Binary alloy on the ABC-stacked triangular lattice, with V₁, V₂, V₃, V₄ and V₆

The infinite ABC-stacked triangular lattice consists of the integer points (x, y, z) with x − y ≡ z mod 3, with metric R² = x² + xy + y² + 4z². Each site has an occupation n = 0 or 1, and H = Σ V nᵢnⱼ, counting each pair once, with couplings labelled by symmetry class. A solute atom has n = 1, and a host atom n = 0.

class | R² | example | pairs per site
1 | 3 | (0,0,0) to (1,1,0) | 3
2 | 5 | (0,0,0) to (1,0,1) | 3
3 | 8 | (0,0,0) to (0,2,1) | 3
4 | 9 | (0,0,0) to (3,0,0) | 3
6 | 12 | (0,0,0) to (2,2,0) | 3

Bound the least energy per site E₀ at each concentration θ from 0 to 1/2, for (V₁, V₂, V₃, V₄, V₆) = (3, 1, 3, −1, 2), (8, 4, 1, 1, 1), (10, 4, 2, 2, 1), (8, 3, −2, 1, 2), (8, −1, 2, 3, 1) and (5, 2, 1, 1, 1).

With spatial averages θ = ⟨n⟩ and P = ⟨nᵢnⱼ⟩, the energy per site is E = 3V₁P₁ + 3V₂P₂ + 3V₃P₃ + 3V₄P₄ + 3V₆P₆. An inequality that holds in every state of a small cluster can be averaged over all the cluster's symmetry images. That makes it a linear constraint on these moments in any configuration, periodic or not. Below, a, b, c, … are the values on a cluster's sites, in order, and brackets give the classes of their pairs. Coexisting domains of two structures attain the chord between their points (θ, E). Kanamori's method proves a chord to be E₀ by writing E minus the chord as a sum of nonnegative terms.

For (3, 1, 3, −1, 2), E = 9P₁ + 3P₂ + 9P₃ − 3P₄ + 6P₆. A search of periodic cells suggests these structures, with moments (θ, P₁, P₂, P₃, P₄, P₆):
I: the pure host; (0, 0, 0, 0, 0, 0); E = 0
II: solute atoms only where 2x + z ≡ 0 mod 6 (6-site cell, space group C2/m); (1/6, 0, 0, 0, 1/6, 0); E = −1/2
III: solute atoms only where y + 4z ≡ 0, 3 mod 8 (8-site cell, space group C2/c); (1/4, 0, 1/12, 0, 1/6, 0); E = −1/4
IV: solute atoms only where y ≡ 0 mod 3 (3-site cell, space group C2/m); (1/3, 0, 1/9, 1/9, 1/3, 0); E = 1/3
V: solute atoms only where y + 4z ≡ 0, 1, 3, 6 mod 8 (8-site cell, space group C2/c); (1/2, 1/6, 1/4, 1/6, 5/12, 1/6); E = 7/2

On the triangle a (0,0,0), b (3,0,0), c (1,0,1) [ac in class 2; bc in 3; ab in 4], the integer N = b+c−a has ⟨N⟩ = θ and ⟨N²⟩ = 3θ − 2P₂ + 2P₃ − 2P₄, so N(N−1) ≥ 0 gives L₁ = θ − P₂ + P₃ − P₄ ≥ 0.
Chord I–II is exact, as E + 3θ = 3L₁ + 9P₁ + 6P₂ + 6P₃ + 6P₆ ≥ 0.
On the octahedron a (0,0,0), b (1,1,0), c (−1,2,0), d (1,0,1), e (−1,1,1), f (0,2,1) [ab, ac, bc, de, df, ef in 1; ad, ae, bd, bf, ce, cf in 2; af, be, cd in 3], N = a+b+c+d+e+f has ⟨N⟩ = 6θ and ⟨N²⟩ = 6θ + 12P₁ + 12P₂ + 6P₃, so (N−1)(N−2) ≥ 0 gives L₂ = 1 − 6θ + 6P₁ + 6P₂ + 3P₃ ≥ 0.
Chord II–III is exact, as E − (3θ − 1) = 3L₁ + L₂ + 3P₁ + 3P₃ + 6P₆ ≥ 0.
On the tetrahedron a (1,−2,0), b (3,0,0), c (−1,2,0), d (1,0,1) [ad, bd, cd in 3; ab, ac, bc in 6], N = a+b+c+d has ⟨N⟩ = 4θ and ⟨N²⟩ = 4θ + 6P₃ + 6P₆, so (N−1)(N−2) ≥ 0 gives L₃ = 1 − 4θ + 3P₃ + 3P₆ ≥ 0.
Chord III–IV is exact, as E − (7θ − 2) = 3L₁ + L₂ + L₃ + 3P₁ + 3P₆ ≥ 0.
On (4,−2,0), (0,0,0), (2,2,0) [all pairs in class 6], (a+b+c−1)(a+b+c−2) ≥ 0 gives L₄ = 1 − 3θ + 3P₆ ≥ 0.
On (2,−1,0), (0,0,0), (1,1,0) [all pairs in class 1], (a+b+c−1)(a+b+c−2) ≥ 0 gives L₅ = 1 − 3θ + 3P₁ ≥ 0.
On the sites of L₂, N = a+b+c+d+e+f has ⟨N⟩ = 6θ and ⟨N²⟩ = 6θ + 12P₁ + 12P₂ + 6P₃, so (N−2)(N−3) ≥ 0 gives L₆ = 1 − 4θ + 2P₁ + 2P₂ + P₃ ≥ 0.
Chord IV–V is exact, as E − (19θ − 6) = 3L₁ + L₃ + L₄ + L₅ + 3L₆ ≥ 0.

The formation energies E − 24θ are −9/2 (II), −25/4 (III), −23/3 (IV) and −17/2 (V). A linear program at fixed θ also bounds E₀, starting from the range that the one-site moment leaves each term alone (Fréchet's inequalities). The table gives its bound at the θ of II, III, IV and V as larger clusters are admitted, and the worst gap there, relative to the 5/2 by which V beats a random arrangement with the same θ, which has E = 6.

θ | 1/6 | 1/4 | 1/3 | 1/2 | gap
each term alone (Fréchet) | −1/2 | −3/4 | −1 | −3/2 | 200%
plus L on ≤ 3 sites | −1/2 | −3/4 | −1 | 1 | 100%
plus L on ≤ 4 sites | −1/2 | −3/4 | −1/3 | 2 | 60%
plus L on ≤ 6 sites | −1/2 | −1/4 | 1/3 | 7/2 | 0

For (8, 4, 1, 1, 1), E = 24P₁ + 12P₂ + 3P₃ + 3P₄ + 3P₆. The candidates are:
I: θ = 0, E = 0
VI: solute atoms only where 2x − y ≡ 0 mod 7 (7-site cell, space group R-3); (1/7, 0, 0, 0, 0, 0); E = 0
VII: solute atoms only where x + y + 2z ≡ 0 mod 5 (5-site cell, space group P-1); (1/5, 0, 0, 1/15, 1/15, 0); E = 2/5
VIII: solute atoms only where y + 2z ≡ 0 mod 4 (4-site cell, space group C2/m); (1/4, 0, 0, 1/6, 1/12, 1/12); E = 1
IV: θ = 1/3, E = 8/3
IX: solute atoms only where y + 2z ≡ 0, 1 mod 4 (4-site cell, space group C2/c); (1/2, 1/6, 1/6, 1/3, 1/3, 1/6); E = 17/2

Chord I–VI is exact, as E = 24P₁ + 12P₂ + 3P₃ + 3P₄ + 3P₆ ≥ 0.
On a (1,−2,0), b (2,−1,0), c (0,0,0), d (3,0,0), e (1,1,0), f (−1,2,0), g (1,0,1) [ab, ac, bc, bd, be, ce, cf, de, ef in 1; bg, cg, eg in 2; ag, dg, fg in 3; ae, bf, cd in 4; ad, af, df in 6], N = a+b+c+d+e+f+g has ⟨N⟩ = 7θ and ⟨N²⟩ = 7θ + 18P₁ + 6P₂ + 6P₃ + 6P₄ + 6P₆, so (N−1)(N−2) ≥ 0 gives L₇ = 1 − 7θ + 9P₁ + 3P₂ + 3P₃ + 3P₄ + 3P₆ ≥ 0.
Chord VI–VII is exact, as E − (7θ − 1) = L₇ + 15P₁ + 9P₂ ≥ 0.
On a (1,−2,0), b (2,−1,0), c (0,0,0), d (3,0,0), e (1,1,0), f (−1,2,0) [ab, ac, bc, bd, be, ce, cf, de, ef in 1; ae, bf, cd in 4; ad, af, df in 6], N = a+b+c+d+e+f has ⟨N⟩ = 6θ and ⟨N²⟩ = 6θ + 18P₁ + 6P₄ + 6P₆, so (N−1)(N−2) ≥ 0 gives L₈ = 1 − 6θ + 9P₁ + 3P₄ + 3P₆ ≥ 0.
Chord VII–VIII is exact, as E − (12θ − 2) = L₂ + L₈ + 9P₁ + 6P₂ ≥ 0.
On the tetrahedron a (2,−1,0), b (0,0,0), c (1,1,0), d (1,0,1) [ab, ac, bc in 1; ad, bd, cd in 2], N = a+b+c+d has ⟨N⟩ = 4θ and ⟨N²⟩ = 4θ + 6P₁ + 6P₂, so (N−1)(N−2) ≥ 0 gives L₉ = 1 − 4θ + 3P₁ + 3P₂ ≥ 0.
Chord VIII–IV is exact, as E − (20θ − 4) = L₂ + L₈ + 2L₉ + 3P₁ ≥ 0.
On the sites of L₈, N = a+b+c+d+e+f has ⟨N⟩ = 6θ and ⟨N²⟩ = 6θ + 18P₁ + 6P₄ + 6P₆, so (N−2)(N−3) ≥ 0 gives L₁₀ = 1 − 4θ + 3P₁ + P₄ + P₆ ≥ 0.
Chord IV–IX is exact, as E − (35θ − 9) = L₅ + 3L₆ + 2L₉ + 3L₁₀ ≥ 0.
The formation energies E − 45θ are −45/7 (VI), −43/5 (VII), −41/4 (VIII), −37/3 (IV) and −14 (IX). At θ = 1/2 the linear program's bound, with Fréchet's inequalities always kept, drops from 17/2 to 8 without L₅, 15/2 without L₆, 8 without L₉ and 15/2 without L₁₀. No other single L matters there.

For (10, 4, 2, 2, 1), E = 30P₁ + 12P₂ + 6P₃ + 6P₄ + 3P₆. The candidates are:
I: θ = 0, E = 0
VI: θ = 1/7, E = 0
X: solute atoms only where 7x + 2y − z ≡ 0 mod 18 (6-site cell, space group P-1); (1/6, 0, 0, 0, 0, 1/18); E = 1/6
VIII: θ = 1/4, E = 7/4
IV: θ = 1/3, E = 4
XI: solute atoms only at (0,1,−1), (1,2,−1), (0,0,0), (3,0,0), (−2,1,0), (2,2,0), (1,0,1), (0,2,1), (3,2,1), (2,0,2), (3,1,2), (1,1,3), with periods (4,0,−2), (4,−4,2), (0,4,2) (32-site cell, space group C2/c); (3/8, 1/16, 5/48, 1/6, 3/16, 1/8); E = 45/8
XII: solute atoms only where x + z ≡ 0 mod 2 (2-site cell, space group C2/m); (1/2, 1/6, 1/3, 0, 1/6, 1/2); E = 23/2

Chord I–VI is exact, as E = 30P₁ + 12P₂ + 6P₃ + 6P₄ + 3P₆ ≥ 0.
Chord VI–X is exact, as E − (7θ − 1) = L₇ + 21P₁ + 9P₂ + 3P₃ + 3P₄ ≥ 0.
On the centred hexagon a (2,−1,0), b (0,0,0), c (3,0,0), d (1,1,0), e (−1,2,0), f (2,2,0), g (0,3,0) [ab, ac, ad, bd, be, cd, cf, de, df, dg, eg, fg in 1; ae, af, bc, bg, cg, ef in 4; ag, bf, ce in 6], N = a+b+c+d+e+f+g has ⟨N⟩ = 7θ and ⟨N²⟩ = 7θ + 24P₁ + 12P₄ + 6P₆, so (N−1)(N−2) ≥ 0 gives L₁₁ = 1 − 7θ + 12P₁ + 6P₄ + 3P₆ ≥ 0.
Chord X–VIII is exact, as E − (19θ − 3) = 2L₂ + L₁₁ + 6P₁ ≥ 0.
On the sites of L₁₁, N = a+b+c+2d+e+f+g has ⟨N⟩ = 8θ and ⟨N²⟩ = 10θ + 36P₁ + 12P₄ + 6P₆, so (N−2)(N−3) ≥ 0 gives L₁₂ = 1 − 5θ + 6P₁ + 2P₄ + P₆ ≥ 0.
Chord VIII–IV is exact, as E − (27θ − 5) = 2L₂ + 3L₁₂ ≥ 0.
Chord IV–XI is exact, as E − (39θ − 9) = 6L₆ + 3L₁₂ ≥ 0.
On the sites of L₁₁, N = a+b+c+2d+e+f+g has ⟨N⟩ = 8θ and ⟨N²⟩ = 10θ + 36P₁ + 12P₄ + 6P₆, so (N−3)(N−4) ≥ 0 gives L₁₃ = 6 − 23θ + 18P₁ + 6P₄ + 3P₆ ≥ 0.
Chord XI–XII is exact, as E − (47θ − 12) = 6L₆ + L₁₃ ≥ 0.
The formation energies E − 57θ are −57/7 (VI), −28/3 (X), −25/2 (VIII), −15 (IV), −63/4 (XI) and −17 (XII). At θ = 1/2 the linear program's bound drops from 23/2 to 19/2 without L₆ and 21/2 without L₁₃. No other single L matters there.

For (8, 3, −2, 1, 2), E = 24P₁ + 9P₂ − 6P₃ + 3P₄ + 6P₆. The candidates are:
I: θ = 0, E = 0
XIII: solute atoms only where 2x − 5y + 4z ≡ 0 mod 18 (6-site cell, space group P-1); (1/6, 0, 0, 1/9, 0, 1/18); E = −1/3
VIII: θ = 1/4, E = −1/4
IV: θ = 1/3, E = 4/3
XIV: solute atoms only where y ≡ 0, 2 mod 5 (5-site cell, space group C2/m); (2/5, 1/15, 2/15, 4/15, 4/15, 2/15); E = 14/5
IX: θ = 1/2, E = 11/2

On the sites of L₃, N = a+b+c−d has ⟨N⟩ = 2θ and ⟨N²⟩ = 4θ − 6P₃ + 6P₆, so N(N−1) ≥ 0 gives L₁₄ = θ − 3P₃ + 3P₆ ≥ 0.
Chord I–XIII is exact, as E + 2θ = 2L₁₄ + 24P₁ + 9P₂ + 3P₄ ≥ 0.
On (0,0,0), (2,2,0), (0,2,1) [ac, bc in 3; ab in 6], (a+b−c)(a+b−c−1) ≥ 0 gives L₁₅ = θ − 2P₃ + P₆ ≥ 0.
Chord XIII–VIII is exact, as E − (θ − 1/2) = (1/2)L₁₁ + L₁₄ + (3/2)L₁₅ + 18P₁ + 9P₂ ≥ 0.
On a (0,0,0), b (1,1,0), c (2,2,0), d (0,2,1) [ab, bc in 1; bd in 2; ad, cd in 3; ac in 6], N = a+b+c−d has ⟨N⟩ = 2θ and ⟨N²⟩ = 4θ + 4P₁ − 2P₂ − 4P₃ + 2P₆, so N(N−1) ≥ 0 gives L₁₆ = θ + 2P₁ − P₂ − 2P₃ + P₆ ≥ 0.
Chord VIII–IV is exact, as E − (19θ − 5) = (7/2)L₉ + (3/2)L₁₂ + L₁₄ + (3/2)L₁₆ + (3/2)P₁ ≥ 0.
On the rhombus a (2,−1,0), b (0,0,0), c (3,0,0), d (1,1,0) [ab, ac, ad, bd, cd in 1; bc in 4], N = a+b+c+d has ⟨N⟩ = 4θ and ⟨N²⟩ = 4θ + 10P₁ + 2P₄, so (N−1)(N−2) ≥ 0 gives L₁₇ = 1 − 4θ + 5P₁ + P₄ ≥ 0.
Chord IV–XIV is exact, as E − (22θ − 6) = 3L₉ + 2L₁₄ + 3L₁₇ ≥ 0.
Chord XIV–IX is exact, as E − (27θ − 8) = 2L₅ + 3L₉ + (1/2)L₁₃ + L₁₄ + (3/2)L₁₅ ≥ 0.
The formation energies E − 36θ are −19/3 (XIII), −37/4 (VIII), −32/3 (IV), −58/5 (XIV) and −25/2 (IX). At θ = 1/2 the linear program's bound drops from 11/2 to 31/6 without L₅, 21/4 without L₉ and 21/4 without L₁₅. No other single L matters there.

For (8, −1, 2, 3, 1), E = 24P₁ − 3P₂ + 6P₃ + 9P₄ + 3P₆. The candidates are:
I: θ = 0, E = 0
XV: solute atoms only where x − 2y − z ≡ 0 mod 7 (7-site cell, space group P-1); (1/7, 0, 1/21, 0, 0, 0); E = −1/7
XVI: solute atoms only at (0,0,0), with periods (1,0,1), (3,−2,−1), (1,2,−1) (4-site cell, space group C2/m); (1/4, 0, 1/12, 0, 0, 1/4); E = 1/2
XVII: solute atoms only where x + 5y − z ≡ 0, 6 mod 18 (6-site cell, space group P-1); (1/3, 1/18, 1/6, 0, 1/18, 2/9); E = 2
XVIII: solute atoms only where x + 4y − z ≡ 0, 1, 2, 6 mod 10 (10-site cell, space group P-1); (2/5, 1/10, 7/30, 0, 1/10, 4/15); E = 17/5
XII: θ = 1/2, E = 6

On the sites of L₉, N = a+b+c−d has ⟨N⟩ = 2θ and ⟨N²⟩ = 4θ + 6P₁ − 6P₂, so N(N−1) ≥ 0 gives L₁₈ = θ + 3P₁ − 3P₂ ≥ 0.
Chord I–XV is exact, as E + θ = L₁₈ + 21P₁ + 6P₃ + 9P₄ + 3P₆ ≥ 0.
Chord XV–XVI is exact, as E − (6θ − 1) = L₁₁ + L₁₈ + 9P₁ + 6P₃ + 3P₄ ≥ 0.
On the centred triangle a (0,0,0), b (3,0,0), c (1,1,0), d (0,3,0) [ac, bc, cd in 1; ab, ad, bd in 4], N = a+b+c+d has ⟨N⟩ = 4θ and ⟨N²⟩ = 4θ + 6P₁ + 6P₄, so (N−1)(N−2) ≥ 0 gives L₁₉ = 1 − 4θ + 3P₁ + 3P₄ ≥ 0.
Chord XVI–XVII is exact, as E − (18θ − 4) = 3L₁₂ + L₁₈ + L₁₉ + 6P₃ ≥ 0.
On the sites of L₁₁, N = a+b+c+d+e+f+g has ⟨N⟩ = 7θ and ⟨N²⟩ = 7θ + 24P₁ + 12P₄ + 6P₆, so (N−2)(N−3) ≥ 0 gives L₂₀ = 3 − 14θ + 12P₁ + 6P₄ + 3P₆ ≥ 0.
Chord XVII–XVIII is exact, as E − (21θ − 5) = (3/2)L₁₇ + L₁₈ + (1/2)L₁₉ + L₂₀ + 6P₃ ≥ 0.
Chord XVIII–XII is exact, as E − (26θ − 7) = L₁₃ + L₁₈ + L₁₉ + 6P₃ ≥ 0.
The formation energies E − 39θ are −40/7 (XV), −37/4 (XVI), −11 (XVII), −61/5 (XVIII) and −27/2 (XII). At θ = 1/2 the linear program's bound drops from 6 to 11/2 without L₁₃ and 17/3 without L₁₉. No other single L matters there.

For (5, 2, 1, 1, 1), E = 15P₁ + 6P₂ + 3P₃ + 3P₄ + 3P₆. The candidates are:
I: θ = 0, E = 0
VI: θ = 1/7, E = 0
VII: θ = 1/5, E = 2/5
IV: θ = 1/3, E = 2
IX: θ = 1/2, E = 6

Chord I–VI is exact, as E = 15P₁ + 6P₂ + 3P₃ + 3P₄ + 3P₆ ≥ 0.
Chord VI–VII is exact, as E − (7θ − 1) = L₇ + 6P₁ + 3P₂ ≥ 0.
Chord VII–IV is exact, as E − (12θ − 2) = L₂ + L₈ ≥ 0.
Chord IV–IX is exact, as E − (24θ − 6) = 3L₆ + 3L₁₀ ≥ 0.
The formation energies E − 30θ are −30/7 (VI), −28/5 (VII), −8 (IV) and −9 (IX). At θ = 1/2 the linear program's bound drops from 6 to 21/4 without L₆. No other single L matters there.

The searches whose results were kept took 0.2 s, with candidate clusters and inequalities already listed.